FH⁸⁺ at a bond length of 0.25: a two-sided bound from Temple's inequality, with a James–Coolidge function

Electrons 1 and 2 move around two fixed nuclei on the z axis: A, of charge 9, at z = −0.125, and B, of charge 1, at z = 0.125. Electron 1's distances from them are a₁ and b₁, electron 2's are a₂ and b₂, u is the distance between the electrons, and ∇ acts on the coordinates of both. E is the ground-state energy. In atomic units, without the constant Coulomb energy between A and B,
  H = −∇²/2 + V, with V = −9/a₁ − 9/a₂ − 1/b₁ − 1/b₂ + 1/u.
The task is to bound E from both sides, without a basis set. Proved bounds are rounded outwards at each step, starting from unrounded values, and the window comes from the printed bounds.

Use the prolate spheroidal coordinates λ₁ = (a₁ + b₁)/0.25 and μ₁ = (a₁ − b₁)/0.25, let p₁ = λ₁² − μ₁², and likewise for electron 2, so that V = 1/u − 80λ₁/p₁ − 80λ₂/p₂ + 64μ₁/p₁ + 64μ₂/p₂. The ground state is unique and positive, so it is a function of λ₁, μ₁, λ₂, μ₂ and u that is symmetric in 1 and 2. With Δ = ∇²,
  |∇λ₁|² = 64(λ₁² − 1)/p₁, |∇μ₁|² = 64(1 − μ₁²)/p₁, |∇u|² = 2, Δλ₁ = 128λ₁/p₁, Δμ₁ = −128μ₁/p₁, Δu = 4/u,
  ∇λ₁·∇u = (λ₁(p₁ − λ₂² − μ₂² + 64u²) + 2λ₂μ₁μ₂)/(2up₁),
  ∇μ₁·∇u = −(μ₁(−p₁ − λ₂² − μ₂² + 64u²) + 2λ₁λ₂μ₂)/(2up₁),
and likewise with 1 and 2 exchanged. The other products of gradients are 0.

Let E₁ be the next level among states of this form. On these states (H − E)(H − E₁) ≥ 0, as no level lies between. For a trial state with mean ⟨H⟩ < E₁ and variance σ² = ⟨H²⟩ − ⟨H⟩², that gives
  ⟨H⟩ − σ²/(E₁ − ⟨H⟩) ≤ E ≤ ⟨H⟩ (Temple's inequality).
E₁ may be replaced by a proved lower bound that is still above ⟨H⟩, but not by a variational estimate, which is too high. So first bound E₁ from below.

Leaving out the repulsion can only lower each level, and leaves sums of two orbital energies. The two orbitals have opposite angular momenta about the axis, and a larger angular momentum costs more. The lowest such state of this form is 1σ², and every other is at least as high as 1σ2σ or 1π².

To bound the orbital energies from below, let T = (k² − ∇²)/2 for one electron, and let −U be its attraction to the nuclei. By the Birman–Schwinger principle, it has as many levels below −k²/2 as kT⁻¹U has eigenvalues above k. For one nucleus of charge Z, that operator's eigenvalues are Z/n, and its eigenfunctions are the Sturmians of shell n, which are hydrogen-like orbitals that all have the exponent k. Keep the shells n ≤ N on each nucleus, and raise its other eigenvalues to Z/(N + 1). The result is the constant 10/(N + 1) plus an operator of finite rank, whose eigenvalues come from the Sturmians' overlaps, such as (1 + kR) exp(−kR) for two 1s Sturmians a distance R apart. Solving for k, separately for each parity in x and y, gives these lower bounds:
  orbital | N = 1 | N = 2 | N = 3
  1σ | −45.64 | −44.85 | −44.63
  2σ | −14.03 | −13.19 | −13.10
  1π | −12.51 | −12.23 | −12.19
Those for N = 3 were verified in interval arithmetic. They give −57.73 for 1σ2σ and −24.38 for 1π², which proves E₁ ≥ −57.73.

Now take ψ = P exp(−S), with P a polynomial and S = α(λ₁ + λ₂) + β(μ₁ + μ₂). Then
  Hψ = (WP + ∇S·∇P − ΔP/2) exp(−S), with W = V + ΔS/2 − |∇S|²/2.
If every term of P has a factor 1 + u/2 or u², the pole 1/u cancels. The variance is the mean square of Hψ/ψ − ⟨H⟩, the deviation of the local energy. The tables of regions show where that is large, but do not steer the search. Each round screens the unused terms in a fixed list of 46, with rough integrals and exponents. It shortlists the three that look best and, at random, up to three that look poorer, optimizes these more accurately, and keeps whichever gives the least σ². From round 4 on, it also keeps the runner-up, not counting near-ties, if that cuts σ² by a further 12% or so. For each state that is kept, P is optimized again after S is rounded. These rounds are only computed, and the last state is then treated rigorously.

Start with S = 1.16(λ₁ + λ₂) + 1.08(μ₁ + μ₂) and P = 1 + u/2.
Then ⟨H⟩ ≈ −83.26 and σ² ≈ 7.4. Temple's correction is about 7.4/26 ≈ 0.28.

Round 1. Of five regions, which may overlap, these have the largest shares of the variance:
  region | probability | share of σ² | mean deviation there
  u < 0.2 | 39% | 43% | −0.5
  an electron within 0.05 of a nucleus | 12% | 34% | −0.8
  μ₁μ₂ > 0.4 | 34% | 33% | −0.4
With the parameters that minimize σ² for each shortlisted term:
  term | its coefficient | ⟨H⟩ | σ²
  (1 + u/2)(λ₁μ₂² + λ₂μ₁²) | 0.015 | −83.28 | 4.69
  (1 + u/2)(λ₁μ₁² + λ₂μ₂²) | 0.024 | −83.27 | 5.32
  (1 + u/2)(λ₁²μ₂ + λ₂²μ₁) | −0.0019 | −83.26 | 7.08
  (1 + u/2)(μ₁² + μ₂²) | 0.038 | −83.28 | 4.33
Keep (1 + u/2)(μ₁² + μ₂²). Rounded, S = 1.15(λ₁ + λ₂) + 1.04(μ₁ + μ₂) and P = (1 + u/2)(1 + 0.04(μ₁² + μ₂²)).
Then ⟨H⟩ ≈ −83.28 and σ² ≈ 4.5. Temple's correction is about 4.5/26 ≈ 0.17.

Round 2. Of five regions, which may overlap, these have the largest shares of the variance:
  region | probability | share of σ² | mean deviation there
  u < 0.2 | 38% | 51% | −1.1
  an electron within 0.05 of a nucleus | 12% | 22% | −0.2
  μ₁μ₂ > 0.4 | 33% | 32% | −0.2
With the parameters that minimize σ² for each shortlisted term:
  term | its coefficient | ⟨H⟩ | σ²
  u² | −0.48 | −83.30 | 1.65
  u²(μ₁²μ₂ + μ₁μ₂²) | 0.061 | −83.28 | 4.27
  u²(λ₁ + λ₂) | −0.073 | −83.29 | 2.82
  (1 + u/2)(λ₁μ₁ + λ₂μ₂) | no gain (meaning under about 1%)
  u²(μ₁ + μ₂) | 0.27 | −83.29 | 2.70
Keep u². Rounded, S = 1.14(λ₁ + λ₂) + 1.03(μ₁ + μ₂) and P = (1 + u/2)(1 + 0.04(μ₁² + μ₂²)) − 0.5u².
Then ⟨H⟩ ≈ −83.30 and σ² ≈ 1.7. Temple's correction is about 1.7/26 ≈ 0.065.

Round 3. Of five regions, which may overlap, these have the largest shares of the variance:
  region | probability | share of σ² | mean deviation there
  u < 0.2 | 39% | 44% | within ±0.05
  an electron within 0.05 of a nucleus | 12% | 32% | −0.9
  μ₁μ₂ > 0.4 | 34% | 32% | 0.2
With the parameters that minimize σ² for each shortlisted term:
  term | its coefficient | ⟨H⟩ | σ²
  u³ | 0.58 | −83.30 | 1.27
  (1 + u/2)(λ₁³ + λ₂³) | 0.00098 | −83.30 | 1.39
  u²(λ₁μ₁ + λ₂μ₂) | no gain
  u²(λ₁ + λ₂) | 0.065 | −83.30 | 1.39
Keep u³. Rounded, S = 1.14(λ₁ + λ₂) + 1.03(μ₁ + μ₂) and P = (1 + u/2)(1 + 0.04(μ₁² + μ₂²)) − 0.77u² + 0.58u³.
Then ⟨H⟩ ≈ −83.30 and σ² ≈ 1.3. Temple's correction is about 1.3/26 ≈ 0.050.

Round 4. Of five regions, which may overlap, these have the largest shares of the variance:
  region | probability | share of σ² | mean deviation there
  u < 0.2 | 39% | 44% | 0.3
  an electron within 0.05 of a nucleus | 12% | 38% | −0.7
  μ₁μ₂ > 0.4 | 34% | 33% | 0.2
With the parameters that minimize σ² for each shortlisted term:
  term | its coefficient | ⟨H⟩ | σ²
  u³(μ₁²μ₂ + μ₁μ₂²) | −0.074 | −83.300 | 1.26
  (1 + u/2)(μ₁³ + μ₂³) | 0.0094 | −83.299 | 1.07
  (1 + u/2)(λ₁μ₁ + λ₂μ₂) | 0.012 | −83.303 | 1.13
  (1 + u/2)(λ₁μ₁² + λ₂μ₂²) | −0.012 | −83.301 | 1.11
The table's best two together give σ² ≈ 0.885.
Keep (1 + u/2)(μ₁³ + μ₂³) and (1 + u/2)(λ₁μ₁² + λ₂μ₂²). Rounded, S = 1.13(λ₁ + λ₂) + 1.03(μ₁ + μ₂) and P = (1 + u/2)(1 + 0.07(μ₁² + μ₂²) + 0.01(μ₁³ + μ₂³) − 0.016(λ₁μ₁² + λ₂μ₂²)) − 0.8u² + 0.6u³.
Then ⟨H⟩ ≈ −83.302 and σ² ≈ 0.90. Temple's correction is about 0.90/26 ≈ 0.035.

Round 5. Of five regions, which may overlap, these have the largest shares of the variance:
  region | probability | share of σ² | mean deviation there
  u < 0.2 | 39% | 48% | 0.3
  an electron within 0.05 of a nucleus | 12% | 28% | −0.3
  μ₁μ₂ > 0.4 | 34% | 41% | 0.2
With the parameters that minimize σ² for each shortlisted term:
  term | its coefficient | ⟨H⟩ | σ²
  (1 + u/2)(λ₁³ + λ₂³) | 0.00062 | −83.304 | 0.789
  (1 + u/2)(λ₁μ₁ + λ₂μ₂) | 0.013 | −83.303 | 0.789
  μ₁μ₂u³ | no gain
  (1 + u/2)(λ₁² + λ₂²) | 0.0042 | −83.304 | 0.767
The table's best two together give σ² ≈ 0.640.
Keep (1 + u/2)(λ₁² + λ₂²) and (1 + u/2)(λ₁μ₁ + λ₂μ₂). Rounded, S = 1.14(λ₁ + λ₂) + 1.04(μ₁ + μ₂) and P = (1 + u/2)(1 + 0.06(μ₁² + μ₂²) + 0.012(μ₁³ + μ₂³) − 0.004(λ₁μ₁² + λ₂μ₂²) + 0.004(λ₁² + λ₂²) + 0.015(λ₁μ₁ + λ₂μ₂)) − 0.8u² + 0.5u³.
Then ⟨H⟩ ≈ −83.306 and σ² ≈ 0.65. Temple's correction is about 0.65/26 ≈ 0.025.

Round 6. With the parameters that minimize σ² for each shortlisted term:
  term | its coefficient | ⟨H⟩ | σ²
  (1 + u/2)(λ₁²λ₂ + λ₁λ₂²) | −0.00066 | −83.307 | 0.558
  u³(μ₁²μ₂ + μ₁μ₂²) | no gain
  u⁴ | −0.69 | −83.306 | 0.583
  λ₁λ₂(1 + u/2) | −0.0044 | −83.307 | 0.581
Keep (1 + u/2)(λ₁²λ₂ + λ₁λ₂²). Rounded, S = 1.14(λ₁ + λ₂) + 1.04(μ₁ + μ₂) and P = (1 + u/2)(1 + 0.06(μ₁² + μ₂²) + 0.012(μ₁³ + μ₂³) − 0.003(λ₁μ₁² + λ₂μ₂²) + 0.006(λ₁² + λ₂²) + 0.015(λ₁μ₁ + λ₂μ₂) − 0.0007(λ₁²λ₂ + λ₁λ₂²)) − 0.8u² + 0.5u³.
Then ⟨H⟩ ≈ −83.307 and σ² ≈ 0.56. Temple's correction is about 0.56/26 ≈ 0.022.

Round 7. Of five regions, which may overlap, these have the largest shares of the variance:
  region | probability | share of σ² | mean deviation there
  u < 0.2 | 39% | 62% | 0.1
  an electron within 0.05 of a nucleus | 12% | 37% | −0.1
  μ₁μ₂ > 0.4 | 33% | 48% | 0.1
With the parameters that minimize σ² for each shortlisted term:
  term | its coefficient | ⟨H⟩ | σ²
  (1 + u/2)(λ₁μ₂ + λ₂μ₁) | −0.0036 | −83.307 | 0.523
  (1 + u/2)(λ₁λ₂μ₁ + λ₁λ₂μ₂) | −0.0032 | −83.307 | 0.497
  u²(λ₁²μ₂ + λ₂²μ₁) | no gain
  u⁴ | −0.64 | −83.307 | 0.510
Keep (1 + u/2)(λ₁λ₂μ₁ + λ₁λ₂μ₂). Rounded, S = 1.14(λ₁ + λ₂) + 1.04(μ₁ + μ₂) and P = (1 + u/2)(1 + 0.06(μ₁² + μ₂²) + 0.012(μ₁³ + μ₂³) − 0.003(λ₁μ₁² + λ₂μ₂²) + 0.006(λ₁² + λ₂²) + 0.02(λ₁μ₁ + λ₂μ₂) − 0.001(λ₁²λ₂ + λ₁λ₂²) − 0.003(λ₁λ₂μ₁ + λ₁λ₂μ₂)) − 0.8u² + 0.6u³.
Then ⟨H⟩ ≈ −83.307 and σ² ≈ 0.51. Temple's correction is about 0.51/26 ≈ 0.020.

Round 8. With the parameters that minimize σ² for each shortlisted term:
  term | its coefficient | ⟨H⟩ | σ²
  u³(μ₁²μ₂ + μ₁μ₂²) | 0.055 | −83.307 | 0.489
  u²(μ₁³ + μ₂³) | 0.043 | −83.307 | 0.447
  u²(λ₁μ₂ + λ₂μ₁) | 0.010 | −83.307 | 0.483
Two more, within 2% of the best, are left out of the table.
Keep u²(μ₁³ + μ₂³). Rounded, S = 1.14(λ₁ + λ₂) + 1.04(μ₁ + μ₂) and P = (1 + u/2)(1 + 0.06(μ₁² + μ₂²) + 0.01(μ₁³ + μ₂³) − 0.003(λ₁μ₁² + λ₂μ₂²) + 0.007(λ₁² + λ₂²) + 0.022(λ₁μ₁ + λ₂μ₂) − 0.0013(λ₁²λ₂ + λ₁λ₂²) − 0.004(λ₁λ₂μ₁ + λ₁λ₂μ₂)) − 0.8u² + 0.6u³ + 0.04u²(μ₁³ + μ₂³).
Then ⟨H⟩ ≈ −83.307 and σ² ≈ 0.46. Temple's correction is about 0.46/26 ≈ 0.018.

Round 9. Of five regions, which may overlap, these have the largest shares of the variance:
  region | probability | share of σ² | mean deviation there
  u < 0.2 | 38% | 61% | 0.1
  an electron within 0.05 of a nucleus | 12% | 35% | −0.1
  μ₁μ₂ > 0.4 | 33% | 43% | 0.1
With the parameters that minimize σ² for each shortlisted term:
  term | its coefficient | ⟨H⟩ | σ²
  λ₁λ₂u² | 0.014 | −83.307 | 0.426
  u²(λ₁λ₂μ₁ + λ₁λ₂μ₂) | −0.0063 | −83.307 | 0.433
  u⁴ | −0.56 | −83.308 | 0.409
  u²(λ₁μ₂² + λ₂μ₁²) | no gain
The table's best two together give σ² ≈ 0.352.
Keep u⁴ and λ₁λ₂u². Rounded, S = 1.14(λ₁ + λ₂) + 1.04(μ₁ + μ₂) and P = (1 + u/2)(1 + 0.057(μ₁² + μ₂²) + 0.01(μ₁³ + μ₂³) − 0.002(λ₁μ₁² + λ₂μ₂²) + 0.0073(λ₁² + λ₂²) + 0.023(λ₁μ₁ + λ₂μ₂) − 0.002(λ₁²λ₂ + λ₁λ₂²) − 0.005(λ₁λ₂μ₁ + λ₁λ₂μ₂)) − u² + 1.2u³ + 0.04u²(μ₁³ + μ₂³) − 0.8u⁴ + 0.023λ₁λ₂u².
Then ⟨H⟩ ≈ −83.308 and σ² ≈ 0.36. Temple's correction is about 0.36/26 ≈ 0.014.

Round 10. With the parameters that minimize σ² for each shortlisted term:
  term | its coefficient | ⟨H⟩ | σ²
  u²(λ₁ + λ₂) | −0.052 | −83.308 | 0.342
  (1 + u/2)(λ₁ + λ₂) | 0.046 | −83.308 | 0.341
  u²(λ₁²μ₁ + λ₂²μ₂) | no gain
  μ₁μ₂(1 + u/2) | −0.0074 | −83.308 | 0.327
Two more, within 2% of the best, are left out of the table.
Keep μ₁μ₂(1 + u/2). Rounded, S = 1.14(λ₁ + λ₂) + 1.04(μ₁ + μ₂) and P = (1 + u/2)(1 + 0.059(μ₁² + μ₂²) + 0.009(μ₁³ + μ₂³) − 0.003(λ₁μ₁² + λ₂μ₂²) + 0.008(λ₁² + λ₂²) + 0.021(λ₁μ₁ + λ₂μ₂) − 0.0021(λ₁²λ₂ + λ₁λ₂²) − 0.0046(λ₁λ₂μ₁ + λ₁λ₂μ₂) − 0.007μ₁μ₂) − u² + 1.2u³ + 0.05u²(μ₁³ + μ₂³) − 0.9u⁴ + 0.026λ₁λ₂u².
Then ⟨H⟩ ≈ −83.308 and σ² ≈ 0.34. Temple's correction is about 0.34/26 ≈ 0.013.

Round 11. Of five regions, which may overlap, these have the largest shares of the variance:
  region | probability | share of σ² | mean deviation there
  u < 0.2 | 38% | 60% | within ±0.05
  an electron within 0.05 of a nucleus | 12% | 38% | −0.1
  μ₁μ₂ > 0.4 | 33% | 43% | 0.1
With the parameters that minimize σ² for each shortlisted term:
  term | its coefficient | ⟨H⟩ | σ²
  u²(λ₁μ₂² + λ₂μ₁²) | no gain
  u²(λ₁²μ₁ + λ₂²μ₂) | no gain
  u²(λ₁² + λ₂²) | −0.0098 | −83.308 | 0.305
  u²(λ₁μ₁² + λ₂μ₂²) | no gain
Two more, within 2% of the best, are left out of the table.
Keep u²(λ₁² + λ₂²). Rounded, S = 1.14(λ₁ + λ₂) + 1.04(μ₁ + μ₂) and P = (1 + u/2)(1 + 0.06(μ₁² + μ₂²) + 0.009(μ₁³ + μ₂³) − 0.004(λ₁μ₁² + λ₂μ₂²) + 0.0086(λ₁² + λ₂²) + 0.02(λ₁μ₁ + λ₂μ₂) − 0.0023(λ₁²λ₂ + λ₁λ₂²) − 0.0047(λ₁λ₂μ₁ + λ₁λ₂μ₂) − 0.007μ₁μ₂) − 1.03u² + 1.3u³ + 0.05u²(μ₁³ + μ₂³) − 0.8u⁴ + 0.04λ₁λ₂u² − 0.009u²(λ₁² + λ₂²).
Then ⟨H⟩ ≈ −83.308 and σ² ≈ 0.32. Temple's correction is about 0.32/26 ≈ 0.012.

Round 12. With the parameters that minimize σ² for each shortlisted term:
  term | its coefficient | ⟨H⟩ | σ²
  u²(λ₁²μ₂ + λ₂²μ₁) | no gain
  u³(μ₁³ + μ₂³) | −0.13 | −83.308 | 0.288
Two more, within 2% of the best, are left out of the table.
Keep u³(μ₁³ + μ₂³). Rounded, S = 1.14(λ₁ + λ₂) + 1.04(μ₁ + μ₂) and P = (1 + u/2)(1 + 0.06(μ₁² + μ₂²) + 0.008(μ₁³ + μ₂³) − 0.004(λ₁μ₁² + λ₂μ₂²) + 0.009(λ₁² + λ₂²) + 0.02(λ₁μ₁ + λ₂μ₂) − 0.0024(λ₁²λ₂ + λ₁λ₂²) − 0.0047(λ₁λ₂μ₁ + λ₁λ₂μ₂) − 0.008μ₁μ₂) − u² + 1.15u³ + 0.11u²(μ₁³ + μ₂³) − 0.7u⁴ + 0.04λ₁λ₂u² − 0.01u²(λ₁² + λ₂²) − 0.13u³(μ₁³ + μ₂³).
Then ⟨H⟩ ≈ −83.308 and σ² ≈ 0.30. Temple's correction is about 0.30/26 ≈ 0.012.
One more round still finds a gain, but only 12 rounds were planned, so stop here.

For the last state kept, Neumann's expansion of 1/u reduces the integrals to one dimension, where they were enclosed in interval arithmetic. One term of (Hψ)² has a factor 1/u², which that expansion can't treat. It is the square of a vector's component along the line between the electrons, and where they are close it was bounded by the whole vector's square, which adds a little to the variance. The result is ⟨H⟩ ≈ −83.30803 and σ² ≤ 0.303. Temple's correction is at most 0.303/25.5 ≤ 0.0119, which proves −83.3200 ≤ E ≤ −83.3080, a window of 0.012.